A sum of squares for six Majorana fermions with eight couplings

The γᵢ are Hermitian, with γᵢγⱼ + γⱼγᵢ = 2δᵢⱼ, and act on 8 states, of both fermion parities. A string is a Hermitian product such as iγ₁γ₂, and squares to 1. Enclose the lowest eigenvalue E₀ of
  (a) H = 2iγ₂γ₆ + 2iγ₃γ₆ + γ₁γ₂γ₃γ₅ − γ₁γ₂γ₄γ₅ − γ₁γ₂γ₅γ₆ − γ₁γ₄γ₅γ₆ − γ₂γ₃γ₅γ₆ − 2γ₃γ₄γ₅γ₆
  (b) H = iγ₂γ₆ − iγ₃γ₆ − γ₁γ₂γ₃γ₅ + γ₁γ₂γ₄γ₅ + γ₁γ₂γ₅γ₆ − γ₁γ₄γ₅γ₆ + γ₂γ₃γ₅γ₆ + γ₃γ₄γ₅γ₆

Bounds are rounded outwards (lower ones down, upper ones up). Unless stated otherwise, percentages come from the rounded numbers as printed.

(a) Giving each term its own lowest eigenvalue, E₀ ≥ −11. The aim is to write the energy as a constant plus squares A†A, whose means cannot be negative. Take
  A₁ = 1 + 10γ₁γ₂γ₅γ₆ − 5γ₃γ₄γ₅γ₆ + 3γ₃γ₆ − 3γ₄γ₆ + 5iγ₁γ₅ + 6iγ₁γ₂γ₃γ₅ − iγ₁γ₂γ₄γ₅
    A₁†A₁ = 206 + 20γ₁γ₂γ₅γ₆ − 10γ₃γ₄γ₅γ₆ + 120iγ₃γ₆ − 20iγ₄γ₆ + 10iγ₁γ₅ + 60γ₁γ₂γ₃γ₅ − 60γ₁γ₂γ₄γ₅ + 100γ₁γ₂γ₃γ₄ + 100iγ₂γ₆ − 30iγ₁γ₂γ₃γ₄γ₅γ₆
  A₂ = γ₃ + 2iγ₁γ₃γ₅ − 4iγ₂γ₄γ₅ + 2iγ₁γ₂γ₆ − 4iγ₂γ₃γ₆ − 2iγ₁γ₄γ₆ + 2iγ₃γ₄γ₆
    A₂² = 49 − 4iγ₁γ₅ + 8iγ₂γ₆ + 4iγ₄γ₆ − 40γ₁γ₂γ₃γ₄ − 24γ₂γ₃γ₅γ₆ − 32γ₁γ₂γ₅γ₆ − 40γ₃γ₄γ₅γ₆ − 24γ₁γ₄γ₅γ₆
Let W = 2A₁†A₁ + 5A₂², and compare it with the energy term by term:
operator | coefficient in W | in 120H
iγ₂γ₆ | 2·100 + 5·8 = 240 | 240
iγ₃γ₆ | 2·120 = 240 | 240
γ₁γ₂γ₃γ₅ | 2·60 = 120 | 120
γ₁γ₂γ₄γ₅ | 2·(−60) = −120 | −120
γ₁γ₂γ₅γ₆ | 2·20 + 5·(−32) = −120 | −120
γ₁γ₄γ₅γ₆ | 5·(−24) = −120 | −120
γ₂γ₃γ₅γ₆ | 5·(−24) = −120 | −120
γ₃γ₄γ₅γ₆ | 2·(−10) + 5·(−40) = −220 | −240
iγ₄γ₆ | 2·(−20) + 5·4 = −20 | 0
iγ₁γ₅ | 2·10 + 5·(−4) = 0 | 0
γ₁γ₂γ₃γ₄ | 2·100 + 5·(−40) = 0 | 0
iγ₁γ₂γ₃γ₄γ₅γ₆ | 2·(−30) = −60 | 0
1 | 2·206 + 5·49 = 657 | 0
So 120H = W − 657 − 20γ₃γ₄γ₅γ₆ + 20iγ₄γ₆ + 60iγ₁γ₂γ₃γ₄γ₅γ₆. As ⟨W⟩ ≥ 0 and no string's mean exceeds 1 in size, E₀ ≥ (−657 − 20 − 20 − 60)/120 = −757/120 ≥ −6.3084.

For an upper bound, start from the state with iγ₁γ₂ = iγ₃γ₆ = −1, iγ₄γ₅ = 1. With c = cos θ and s = sin θ, U = exp(iθG/2) has U†PU = cP + i·sPG if P anticommutes with G. Apply U in turn for
  G = iγ₂γ₃, c₁ = 12/13, s₁ = −5/13
  G = iγ₂γ₄, c₂ = 15/17, s₂ = 8/17
  G = iγ₄γ₆, c₃ = 40/41, s₃ = −9/41
  G = iγ₂γ₆, c₄ = 40/41, s₄ = 9/41
Only products of the fixed strings have nonzero means in the starting state, so ⟨iγ₂γ₆⟩ = s₁c₂c₃ = −3000/9061, ⟨iγ₃γ₆⟩ = −c₁c₃c₄ = −19200/21853, ⟨γ₁γ₂γ₃γ₅⟩ = s₁s₂c₄ + s₁c₂s₃s₄ = −59525/371501, ⟨γ₁γ₂γ₄γ₅⟩ = c₁c₃c₄ = 19200/21853, ⟨γ₁γ₂γ₅γ₆⟩ = −c₁s₃ = 108/533, ⟨γ₁γ₄γ₅γ₆⟩ = c₁c₃s₄ = 4320/21853, ⟨γ₂γ₃γ₅γ₆⟩ = c₁s₂c₃ = 3840/9061, ⟨γ₃γ₄γ₅γ₆⟩ = c₁c₂c₄ − c₁s₂s₃s₄ = 302976/371501. This gives ⟨H⟩ = 2·(−3000/9061) + 2·(−19200/21853) − 59525/371501 − 19200/21853 − 108/533 − 4320/21853 − 3840/9061 − 2·(302976/371501) ≤ −5.9133.

Hence −6.3084 ≤ E₀ ≤ −5.9133, a gap of 6.7% of the trial energy's depth below the spectrum's mean (at 0). Numerically (uncertified) E₀ ≈ −6.0724, so the lower bound has 60% of the slack. Of the unrounded lower bound's slack in the ground state, in shares rounded to add up, the squares in turn hold 13%, 16%, and the leftover terms 71%.

(b) Term by term, E₀ ≥ −8. Take
  A₁ = 1 − 8γ₁γ₄γ₅γ₆ + γ₂γ₄ + γ₃γ₄ + 3γ₂γ₆ + 3iγ₁γ₂γ₄γ₅ − 3iγ₁γ₃γ₄γ₅ + 3γ₂γ₃γ₄γ₆
    A₁†A₁ = 103 − 16γ₁γ₄γ₅γ₆ + 48iγ₂γ₆ + 48γ₁γ₂γ₄γ₅ + 16γ₁γ₂γ₅γ₆ + 16γ₁γ₃γ₅γ₆ − 48iγ₃γ₆ − 48γ₁γ₂γ₃γ₅ − 18iγ₁γ₂γ₃γ₄γ₅γ₆
  A₂ = 5γ₆ − 2γ₁γ₂γ₅ + γ₁γ₃γ₅ − 3γ₂γ₃γ₅ + 2γ₁γ₄γ₅ − 3γ₃γ₄γ₅
    A₂†A₂ = 52 + 20γ₁γ₂γ₅γ₆ − 10γ₁γ₃γ₅γ₆ + 30γ₂γ₃γ₅γ₆ − 20γ₁γ₄γ₅γ₆ + 30γ₃γ₄γ₅γ₆
Let W = 5A₁†A₁ + 8A₂†A₂:
operator | in W | in 240H
iγ₂γ₆ | 5·48 = 240 | 240
iγ₃γ₆ | 5·(−48) = −240 | −240
γ₁γ₂γ₃γ₅ | 5·(−48) = −240 | −240
γ₁γ₂γ₄γ₅ | 5·48 = 240 | 240
γ₁γ₂γ₅γ₆ | 5·16 + 8·20 = 240 | 240
γ₁γ₄γ₅γ₆ | 5·(−16) + 8·(−20) = −240 | −240
γ₂γ₃γ₅γ₆ | 8·30 = 240 | 240
γ₃γ₄γ₅γ₆ | 8·30 = 240 | 240
γ₁γ₃γ₅γ₆ | 5·16 + 8·(−10) = 0 | 0
iγ₁γ₂γ₃γ₄γ₅γ₆ | 5·(−18) = −90 | 0
1 | 5·103 + 8·52 = 931 | 0
So 240H = W − 931 + 90iγ₁γ₂γ₃γ₄γ₅γ₆. Thus E₀ ≥ (−931 − 90)/240 = −1021/240 ≥ −4.2542.

For an upper bound, start from the state with iγ₁γ₄ = iγ₃γ₆ = 1, iγ₂γ₅ = −1. Apply U in turn for
  G = iγ₂γ₄, c₁ = 21/29, s₁ = −20/29
  G = iγ₁γ₃, c₂ = 12/13, s₂ = 5/13
  G = iγ₂γ₃, c₃ = 24/25, s₃ = 7/25
  G = iγ₃γ₄, c₄ = 12/13, s₄ = 5/13
Then ⟨iγ₂γ₆⟩ = −c₂s₃ = −84/325, ⟨iγ₃γ₆⟩ = c₂c₃c₄ = 3456/4225, ⟨γ₁γ₂γ₃γ₅⟩ = c₂c₃s₄ = 288/845, ⟨γ₁γ₂γ₄γ₅⟩ = −c₂c₃c₄ = −3456/4225, ⟨γ₁γ₂γ₅γ₆⟩ = −c₁s₂c₃ = −504/1885, ⟨γ₁γ₄γ₅γ₆⟩ = −s₁s₂c₄ − c₁s₂s₃s₄ = 81/377, ⟨γ₂γ₃γ₅γ₆⟩ = −c₁c₂c₄ + s₁c₂s₃s₄ = −3360/4901, ⟨γ₃γ₄γ₅γ₆⟩ = s₁c₂c₃ = −1152/1885. This gives ⟨H⟩ = −84/325 − 3456/4225 − 288/845 − 3456/4225 − 504/1885 − 81/377 − 3360/4901 − 1152/1885 ≤ −4.0142.

Hence −4.2542 ≤ E₀ ≤ −4.0142, a gap of 6.0% of the trial energy's depth below the spectrum's mean (at 0). Numerically E₀ ≈ −4.2426, so the upper bound has 95% of the slack. The squares hold 58%, 42%, and the leftover terms 0%.